A particle in a wavy disc with the harmonic 2

A hard wall follows (1.25ρ cos t, ρ sin t), with ρ = 1 − 0.15 cos 2t. Bound the lowest eigenvalue λ of the continuum −∇² inside.

Bounds, including those on the sums u and v, are rounded outwards (lower ones down, upper ones up). Percentages come from the printed bounds.

The area is 1.2640625π, so Faber–Krahn gives λ ≥ 4.575. In polar coordinates, these two sums solve −∇²ψ = k²ψ exactly, for k = 2.13 and 2.15:

u = J₀(2.13r) − 0.11 J₂(2.13r) cos 2θ − 0.32 J₄(2.13r) cos 4θ − 1.4 J₆(2.13r) cos 6θ
v = J₀(2.15r) − 0.11 J₂(2.15r) cos 2θ − 0.32 J₄(2.15r) cos 4θ − 1.3 J₆(2.15r) cos 6θ

Along the part of the wall that symmetry doesn't repeat, with each term rounded to four decimals and left out if that gives zero:

t | r, θ | u on the wall | v on the wall
0° | 1.063, 0.0° | 0.0756 − 0.0448 − 0.0168 − 0.0034 = 0.0106 | 0.0640 − 0.0452 − 0.0174 − 0.0033 = −0.0019
7.5° | 1.066, 6.0° | 0.0720 − 0.0439 − 0.0155 − 0.0028 = 0.0098 | 0.0604 − 0.0444 − 0.0160 − 0.0027 = −0.0027
15° | 1.074, 12.1° | 0.0617 − 0.0413 − 0.0116 − 0.0011 = 0.0077 | 0.0501 − 0.0417 − 0.0120 − 0.0011 = −0.0047
22.5° | 1.088, 18.3° | 0.0467 − 0.0368 − 0.0052 + 0.0013 = 0.0060 | 0.0350 − 0.0371 − 0.0054 + 0.0013 = −0.0062
30° | 1.103, 24.8° | 0.0291 − 0.0301 + 0.0030 + 0.0036 = 0.0056 | 0.0175 − 0.0304 + 0.0031 + 0.0035 = −0.0063
37.5° | 1.118, 31.5° | 0.0117 − 0.0213 + 0.0118 + 0.0045 = 0.0067 | 0.0001 − 0.0215 + 0.0122 + 0.0044 = −0.0048
45° | 1.132, 38.7° | −0.0032 − 0.0104 + 0.0189 + 0.0030 = 0.0083 | −0.0149 − 0.0105 + 0.0195 + 0.0029 = −0.0030
52.5° | 1.142, 46.2° | −0.0142 + 0.0020 + 0.0215 − 0.0006 = 0.0087 | −0.0259 + 0.0020 + 0.0221 − 0.0006 = −0.0024
60° | 1.148, 54.2° | −0.0209 + 0.0152 + 0.0176 − 0.0043 = 0.0076 | −0.0326 + 0.0153 + 0.0181 − 0.0042 = −0.0034
67.5° | 1.151, 62.6° | −0.0238 + 0.0279 + 0.0074 − 0.0051 = 0.0064 | −0.0354 + 0.0281 + 0.0076 − 0.0050 = −0.0047
75° | 1.151, 71.5° | −0.0241 + 0.0386 − 0.0061 − 0.0019 = 0.0065 | −0.0357 + 0.0388 − 0.0063 − 0.0019 = −0.0051
82.5° | 1.150, 80.7° | −0.0234 + 0.0457 − 0.0175 + 0.0030 = 0.0078 | −0.0350 + 0.0461 − 0.0181 + 0.0029 = −0.0041
90° | 1.150, 90.0° | −0.0230 + 0.0483 − 0.0220 + 0.0053 = 0.0086 | −0.0346 + 0.0486 − 0.0228 + 0.0052 = −0.0036

A fine grid with a bound on the second derivative proves u ≥ 0.0055 and v ≤ −0.0019 on the whole wall. As v(0) = 1, a nodal domain of v lies inside, so λ ≤ 2.15² = 4.6225. If u were negative somewhere inside, that nodal domain would have the level 2.13², and so by Faber–Krahn an area of at least 1.274π. The area 1.2640625π is too small. So u is positive, and by Barta λ ≥ 2.13² = 4.5369, which falls short of the first bound. Linear programs for the coefficients, which must leave a margin for the gaps in the grid, give:

highest order | lower | upper | gap/upper | time
0 | 4.36 | 5.13 | 15% | 0.2 s
2 | 4.44 | 4.75 | 6.5% | 0.3 s
4 | 4.554 | 4.630 | 1.6% | 0.4 s
8 | 4.5875 | 4.5962 | 0.19% | 0.5 s
14 | 4.59149 | 4.59223 | 0.016% | 0.6 s

The best lower bound, 4.59149, beats Faber–Krahn by 0.36%.